Bazley's bounds for two electrons on a 3-sphere

Two electrons on the surface of a 3-sphere in ℝ⁴ have H = −½(∇₁² + ∇₂²) + V, with V = 10/r along the chord r, for unit radius. For a radius of 10 bohr the energy is E/100 hartree. E is the second level of symmetry ¹P°, whose states are functions of r times z₁ + z₂.

Bounds are rounded outwards (lower ones down, upper ones up). Gaps and other percentages come from the printed numbers.

Write the state as f(r) times the free state with orbital momenta 0 and 1. On f, H = 3/2 + K + V, and means ⟨…⟩ have the weight r²(4 − r²)^(3/2) on [0, 2]. Here Krᵏ = ¼k(k + 6) rᵏ − k(k + 1) rᵏ⁻², so Kr² = −6 + 4r² and Kr⁴ = −20r² + 10r⁴. ⟨Krᵏ⟩ = 0 and ⟨r⟩ = μ = (128/35)/π ≈ 1.164105 give ⟨r⁻¹⟩ = (7/8)μ, ⟨r²⟩ = 3/2, ⟨r³⟩ = (16/9)μ, ⟨r⁴⟩ = 3, ⟨r⁵⟩ = (128/33)μ, ⟨r⁶⟩ = 7, ⟨r⁷⟩ = (4096/429)μ, ⟨r⁸⟩ = 18 and ⟨r⁹⟩ = (32768/1287)μ.

K has eigenfunctions f₀ = 1, f₁ = 1 − (2/3)r² and f₂ = 1 − (5/3)r² + (1/2)r⁴, at 0, 4 and 10, and ⟨f₁²⟩ = ⟨1 − (4/3)r² + (4/9)r⁴⟩ = 1 − 2 + 4/3 = 1/3 and ⟨f₂²⟩ = ⟨1 − (10/3)r² + (34/9)r⁴ − (5/3)r⁶ + (1/4)r⁸⟩ = 1 − 5 + 34/3 − 35/3 + 9/2 = 1/6. If P projects on the first n, Schwarz's inequality gives Bazley's V ≥ P(PV⁻¹P)⁻¹P. K plus this smaller operator is an n × n matrix with all other levels untouched, so its levels are lower bounds. V⁻¹ = r/10 needs
⟨f₀|r|f₀⟩ = ⟨r⟩ = μ
⟨f₀|r|f₁⟩ = ⟨r − (2/3)r³⟩ = μ − (32/27)μ = −(5/27)μ
⟨f₁|r|f₁⟩ = ⟨r − (4/3)r³ + (4/9)r⁵⟩ = μ − (64/27)μ + (512/297)μ = (35/99)μ
⟨f₀|r|f₂⟩ = ⟨r − (5/3)r³ + (1/2)r⁵⟩ = μ − (80/27)μ + (64/33)μ = −(7/297)μ
⟨f₁|r|f₂⟩ = ⟨r − (7/3)r³ + (29/18)r⁵ − (1/3)r⁷⟩ = μ − (112/27)μ + (1856/297)μ − (4096/1287)μ = −(35/429)μ
⟨f₂|r|f₂⟩ = ⟨r − (10/3)r³ + (34/9)r⁵ − (5/3)r⁷ + (1/4)r⁹⟩ = μ − (160/27)μ + (4352/297)μ − (20480/1287)μ + (8192/1287)μ = (7/39)μ.
Normalized, V⁻¹ ≈ [[0.1164, −0.03734, −0.006721], [−0.03734, 0.1235, −0.04029], [−0.006721, −0.04029, 0.1254]], which is inverted before rounding.
For n = 2, inverting and adding K gives [[9.513, 2.877], [2.877, 12.969]], with second eigenvalue 11.241 + √(1.728² + 2.877²) ≈ 14.597. Merging all its eigenvalues, 7.885 and 14.597, with the untouched 10, 18, … leaves E − 3/2 ≥ 10.000.
For n = 3, inverting and adding K gives [[9.810, 3.506, 1.653], [3.506, 14.302, 3.499], [1.653, 3.499, 19.190]], with second eigenvalue 13.569 < 18, so E − 3/2 ≥ 13.569.

From above, ⟨1/r − (2/3)r⟩ = (7/8)μ − (2/3)μ = (5/24)μ and ⟨1/r − (4/3)r + (4/9)r³⟩ = (7/8)μ − (4/3)μ + (64/81)μ = (215/648)μ give the Ritz matrix [[10.1859, 4.2006], [4.2006, 15.5872]], with second eigenvalue 12.88655 + √(2.70065² + 4.2006²) ≈ 17.880. Here are the bounds on E − 3/2, with gaps relative to V's shift of this level, about 9.57.
n | lower | upper | gap
2 | 10.000 | 17.881 | 82%
3 | 13.5692 | 13.5785 | 0.097%
4 | 13.5700 | 13.5783 | 0.087%
8 | 13.5722 | 13.5747 | 0.026%
16 | 13.57343 | 13.57399 | 0.0059%
32 | 13.57376 | 13.57389 | 0.0014%
The last step divides the gap by 0.0059/0.0014 ≈ 4.2 ≈ 2^2.1, and 88% of the rest is the lower bound's, measured from the middle of the final enclosure. Even functions miss the cusp f′(0)/f(0) = 5. Inner projections and Rayleigh–Ritz on 6 powers of r, odd ones included (20 ms), give 13.5738742012 ≤ E − 3/2 ≤ 13.5738742068. Altogether 15.0738742012 ≤ E ≤ 15.0738742068.